Relaxation rate of a birth–death process with stimulated and spontaneous emission

A count n = 0, 1, 2, … rises by one at rate b(n) = 2(n + 1) (stimulated and spontaneous emission) and falls by one at rate d(n) = 0.2n(n + 4) + 4 min(n, 4) (recombination with an excess partner + service). Bound the generator's gap Δ, with no cut-off on n.

Bounds are rounded outwards (lower ones down, upper ones up), and the constant B in Hardy's inequality is rounded up. Percentages come from the printed bounds.

For any observable f, the differences f(n+1) − f(n) decay under a tridiagonal matrix whose row n is −d(n), a(n) = b(n) + d(n+1), −b(n+1). Constants drop out, so its lowest level is Δ. A positive trial vector with successive ratios v(n) gives Chen's Barta-type bound Δ ≥ inf κ(n), κ = a(n) − d(n)/v(n−1) − b(n+1)v(n).
With v = 1, κ = 0.4n − 1 for n ≥ 4, and runs 3, 3.4, 3.8, 4.2, 0.6, 1, 1.4, …. Its least value is at n = 4, so Δ ≥ 3/5.
With v = 5/4, κ = 0.04n² + 0.06n + 1.2 for n ≥ 4, and runs 2, 2.9, 3.88, 4.94, 2.08, 2.5, …. Its least value is at n = 0, so Δ ≥ 2.

From π(n+1)/π(n) = b(n)/d(n+1), the equilibrium π runs 0.608, 0.243, 0.093, 0.035, 0.012, 0.0049, 0.0021, …, with median 0. Hardy's inequality gives Δ ≥ 1/(4B), where B is the largest product of a tail's probability and the resistance Σ1/(πb) between it and the median. From the unrounded π, the largest is 0.392 × 0.823 for n ≥ 1. So Δ ≥ 1/(4 × 0.323) ≥ 0.773.

To force κ ≥ x, take p(n) = b(n+1)v(n) from the pivots p(n) = a(n) − x − b(n)d(n)/p(n−1):
n | b | d | a | p at x = 3.13, rounded down | at 3.14, up
0 | 2 | 0 | 7 | 3.87 | 3.86
1 | 4 | 5 | 14.4 | 6.102 | 6.079
2 | 6 | 10.4 | 22.2 | 8.843 | 8.796
3 | 8 | 16.2 | 30.4 | 12.61 | 12.53
4 | 10 | 22.4 | 35 | 14.1 | 13.99
5 | 12 | 25 | 40 | 15.59 | 15.42
6 | 14 | 28 | 45.4 | 17.12 | 16.84
7 | 16 | 31.4 | 51.2 | 18.72 | 18.23
8 | 18 | 35.2 | 57.4 | 20.42 | 19.51
9 | 20 | 39.4 | 64 | 22.28 | 20.48
10 | 22 | 44 | 71 | 24.42 | 20.6
11 | 24 | 49 | 78.4 | – | 18.18
12 | 26 | 54.4 | 86.2 | – | 5.261
13 | 28 | 60.2 | 94.4 | – | −229.1
As p(10) ≥ b(11), continue with v = 1. Then κ(11 + j) − 3.13 ≥ 0.4j + 0.27 ≥ 0, so Δ ≥ 3.13. The pivot −229.1 shows that a finite block has a level at or below 3.14, so Δ ≤ 3.14.

The same two tests, with x optimized:
pivots kept | tail v | Δ ≥ | Δ ≤ | width over the best upper bound | seconds
3 | 11/8 | 2.20 | 4.09 | 60% | 0.03
6 | 5/4 | 2.99 | 3.39 | 13% | 0.03
9 | 21/20 | 3.1261 | 3.199 | 2.3% | 0.03
11 | 1 | 3.1322 | 3.156 | 0.76% | 0.02
14 | 1 | 3.13314 | 3.1363 | 0.10% | 0.02
17 | 1 | 3.13337 | 3.13364 | 0.0086% | 0.03
20 | 1 | 3.13339 | 3.13341 | <0.001% | 0.04

So 3.13339 ≤ Δ ≤ 3.13341, a width of under 0.001% of the upper bound. Hardy reaches 25% of that bound, and v = 5/4 reaches 64%. The test function n has ⟨b⟩/Var n ≈ 3.27/1.03, about 1.01 times that bound (uncertified).